Closed-form bounds for a 16-site piece of the square lattice in the Hubbard model

The sites, with one orbital each, lie on a square grid:

 1   2   3   4   5   6   7
 8   9      10  11  12
    13  14  15  16

The 20 nearest-neighbour bonds are 1–2–…–7, 8–9, 10–11–12, 13–14–15–16, 1–8, 2–9, 4–10, 5–11, 6–12, 9–13, 10–15 and 11–16. The Hamiltonian is H = −t Σ hᵢⱼ + U Σ nᵢ↑nᵢ↓, where hᵢⱼ = Σσ (c†ᵢσ cⱼσ + h.c.) hops along a bond. Here t = 1 and U = 4, so energies are in units of t.

We bracket E₀, the lowest energy of this finite lattice model with 16 electrons, from the bond graph and its spectrum. Working figures are rounded, while bounds come from interval arithmetic.

Bounds are rounded outwards (lower ones down, upper ones up), and working figures to the nearest. Gaps and percentages come from the printed bounds, and a percentage after “at least” is rounded down.

The graph is bipartite, with the nine sites 1, 3, 5, 7, 9, 10, 12, 14 and 16 on one sublattice and seven on the other, so by Lieb's theorem the ground state has spin 1. Its adjacency matrix A has two zero eigenvalues, and the others are ±x, where y = x² solves y⁷ − 20y⁶ + 148y⁵ − 512y⁴ + 863y³ − 670y² + 206y − 20 = 0. So x = 2.78738, 2.28339, 1.80175, 1.45919, 1.05103, 0.59463 and 0.42763. Dropping the repulsion gives E₀ ≥ −2Σx ≥ −20.810.

Langer and Mattis's bound splits H − 16 by spin, into two copies of Tσ + Σsᵢ(nᵢσ − ½), where Tσ is one spin's hopping and sᵢ = 2nᵢ,−σ − 1 = ±1 is conserved. With s the diagonal matrix of those signs, each is at least −½tr√(A² + 1 − (As + sA)). Changing sign on one sublattice reverses only the last term, so by concavity it can be dropped:
E₀ ≥ 16 − tr√(A² + 1) ≈ 16 − 2(2.9613 + 2.4928 + 2.0607 + 1.7690 + 1.4507 + 1.1634 + 1.0876) − 2×1 = −11.9710, and the certified bound is E₀ ≥ −11.971.

Counting closed walks avoids the eigenvalues. From tr A² = 40, Jensen's inequality gives E₀ ≥ 16 − 16√(5/2 + 1) ≥ −13.934. The graph has 20 bonds, 34 two-bond paths, 56 three-bond paths, 11 three-armed stars, four 4-cycles, 15 tailed 4-cycles and two 6-cycles, so tr A⁴ = 2×20 + 4×34 + 8×4 = 208 and tr A⁶ = 2×20 + 12×34 + 6×56 + 12×11 + 48×4 + 12×15 + 12×2 = 1312. The Gauss rule with these moments of y = x² has nodes at the roots of 3y² − 22y + 16, 0.8187 and 6.5147, with weights 11.2772 and 4.7228. It can only overestimate √(y + 1), whose fourth derivative is negative, so E₀ ≥ −12.155, which recovers 91% of the 1.963 that Jensen lost.

For upper bounds, let the two spins fill the negative levels of −A with opposite staggered potentials ±Δ. At Δ = 1.5, with ω = √(x² + Δ²), each eigenvalue ±x contributes −x²/ω to the hopping energy and Δ/ω to the total staggered moment.

x | eigenvalues | ω | x²/ω | Δ/ω
2.78738 | 2 | 3.165 | 2.455 | 0.474
2.28339 | 2 | 2.732 | 1.908 | 0.549
1.80175 | 2 | 2.344 | 1.385 | 0.640
1.45919 | 2 | 2.093 | 1.017 | 0.717
1.05103 | 2 | 1.832 | 0.603 | 0.819
0.59463 | 2 | 1.614 | 0.219 | 0.929
0.42763 | 2 | 1.560 | 0.117 | 0.962
0.00000 | 2 | 1.500 | 0.000 | 1.000

The hopping energy is −15.408, and the moment per site is m = 0.7613. Each site's double occupancy is (1 − mᵢ²)/4, and uneven moments only lower the total, so this spin-density wave's repulsion is at most 16(1 − m²) ≈ 6.727, and E₀ ≤ −8.680. A self-consistent unrestricted determinant reaches −8.722, with |n↑ − n↓| = 0.88 (7), 0.82 (12), 0.81 (1, 8, 16), 0.78 (3), 0.77 (13, 14), 0.75 (5, 10), 0.72 (2, 9), 0.71 (15), 0.70 (4, 6) and 0.68 (11) on the sites in brackets.

A product of singlets puts the two-electron ground state on 2–3, 4–10, 6–7, 8–9, 11–12, 13–14 and 15–16 (2 − √8 = −0.8284 each), and leaves one electron on each of sites 1 and 5. The other 13 bonds average to zero, so E₀ ≤ −5.798.

With the unrestricted determinant, −11.971 ≤ E₀ ≤ −8.722, a gap of 37% of that state's binding energy from separate sites. A matrix-product state of bond dimension 200 reaches −10.008, so at least 39% of that gap is on the upper side. The ground state is also a trial state at any other U′, with energy E₀ + (U′ − 4)D, where D = Σ⟨nᵢ↑nᵢ↓⟩. Langer and Mattis's bound is −17.732 at U′ = 1 and −6.849 at U′ = 10, so (−6.849 + 10.008)/6 ≤ D ≤ (−10.008 + 17.732)/3. The mean double occupancy D/16 therefore lies between 0.032 and 0.161.